Is there a bond in the 5gφ state of FH⁹⁺?

An electron in ℝ³ has H = −½Δ − 9/r_A − 1/r_B in atomic units, with A and B fixed R apart. In ξ = (r_A+r_B)/R and η = (r_B−r_A)/R, the level that becomes 5g in the united atom, 5gφ, has axial angular momentum m = 3, no node in ξ and one node in η. With its energy E(R), does W = E + 9/R have a well, or dip under its limit at infinite R?

Bounds are rounded outwards (lower ones down, upper ones up), with distances after "good to" rounded up. The percentage and the limit on t come from the printed numbers, and are rounded down.

4fφ and 5gφ never cross, so at large R they end at −81/32 (n = 4 on A) and −81/50 (n = 5 on A), 5gφ with parabolic numbers n₁ = 0, n₂ = 1. There W ≈ −81/50 + 8/R − 5/(6R²) + 25/(9R³) (uncertified), which repels at long range through the charges 1 and 8 of the fragments.

With E = −2p²/R², 2r_Ar_B(H−E) is the sum of X = −∂(ξ²−1)∂ + 9/(ξ²−1) + p²(ξ²−1) − 10Rξ on ξ > 1 and Y = −∂(1−η²)∂ + 9/(1−η²) + p²(1−η²) − 8Rη on |η| < 1. X's lowest eigenvalue α and Y's second β grow with p and cancel at the level, so 5gφ lies above a trial energy exactly when α + β > 0 there. On Laguerre and Legendre series, X and Y are diagonal plus a sum of squares. Dropping the squares beyond a cut gives exact floors under α and β, and zeroing the coefficients beyond it gives ceilings. At R = 50, cuts at N Laguerre and L Legendre terms give:
N | L | W ≥ | W ≤ | above −81/50?
2 | 17 | −2.849 | −1.254 | undecided
2 | 19 | −1.918 | −1.347 | undecided
2 | 21 | −1.811 | −1.408 | undecided
2 | 24 | −1.539 | −1.449 | yes
2 | 27 | −1.467 | −1.459 | yes
2 | 30 | −1.461 | −1.460 | yes

By the virial theorem the product RE falls as R grows, with slope −⟨−½Δ⟩. So a floor under E at R keeps W ≥ −81/50 inwards as far as (RE + 9)/(−81/50). From R = 50:
E(50) ≥ −1.65, so RW ≥ 50×(−1.65) + 9 = −73.5, good to 45.4.
E(45.4) ≥ −1.65, so RW ≥ 45.4×(−1.65) + 9 = −65.91, good to 40.7.
E(40.7) ≥ −1.65, so RW ≥ 40.7×(−1.65) + 9 = −58.155, good to 35.9.
E(35.9) ≥ −1.65, so RW ≥ 35.9×(−1.65) + 9 = −50.235, good to 31.1.
E(31.1) ≥ −1.66, so RW ≥ 31.1×(−1.66) + 9 = −42.626, good to 26.4.
E(26.4) ≥ −1.66, so RW ≥ 26.4×(−1.66) + 9 = −34.824, good to 21.5.
E(21.5) ≥ −1.67, so RW ≥ 21.5×(−1.67) + 9 = −26.905, good to 16.7.
E(16.7) ≥ −1.69, so RW ≥ 16.7×(−1.69) + 9 = −19.223, good to 11.9.
E(11.9) ≥ −1.71, so RW ≥ 11.9×(−1.71) + 9 = −11.349, good to 7.1.
E(7.1) ≥ −1.77, so RW ≥ 7.1×(−1.77) + 9 = −3.567, good to 2.3.
E(2.3) ≥ −1.95, so RW ≥ 2.3×(−1.95) + 9 = 4.515, which isn't negative.
These 11 steps (70 ms) prove W ≥ −81/50 for all R ≤ 50. They exclude neither a well above −81/50 nor one beyond 50. The 8/R alone would allow steps of 8/(81/50) ≈ 4.94; the first is 4.6, and the shortest but the last 4.6.

At R = 50, E ≤ −1.6403 lies at least 0.0203 under −81/50, which is at least 11.2% of the repulsion 9/50. Multiplying both charges by t and dividing R by t multiplies E by t² and the repulsion by t³, so 5gφ would dip under its limit for t < 0.112.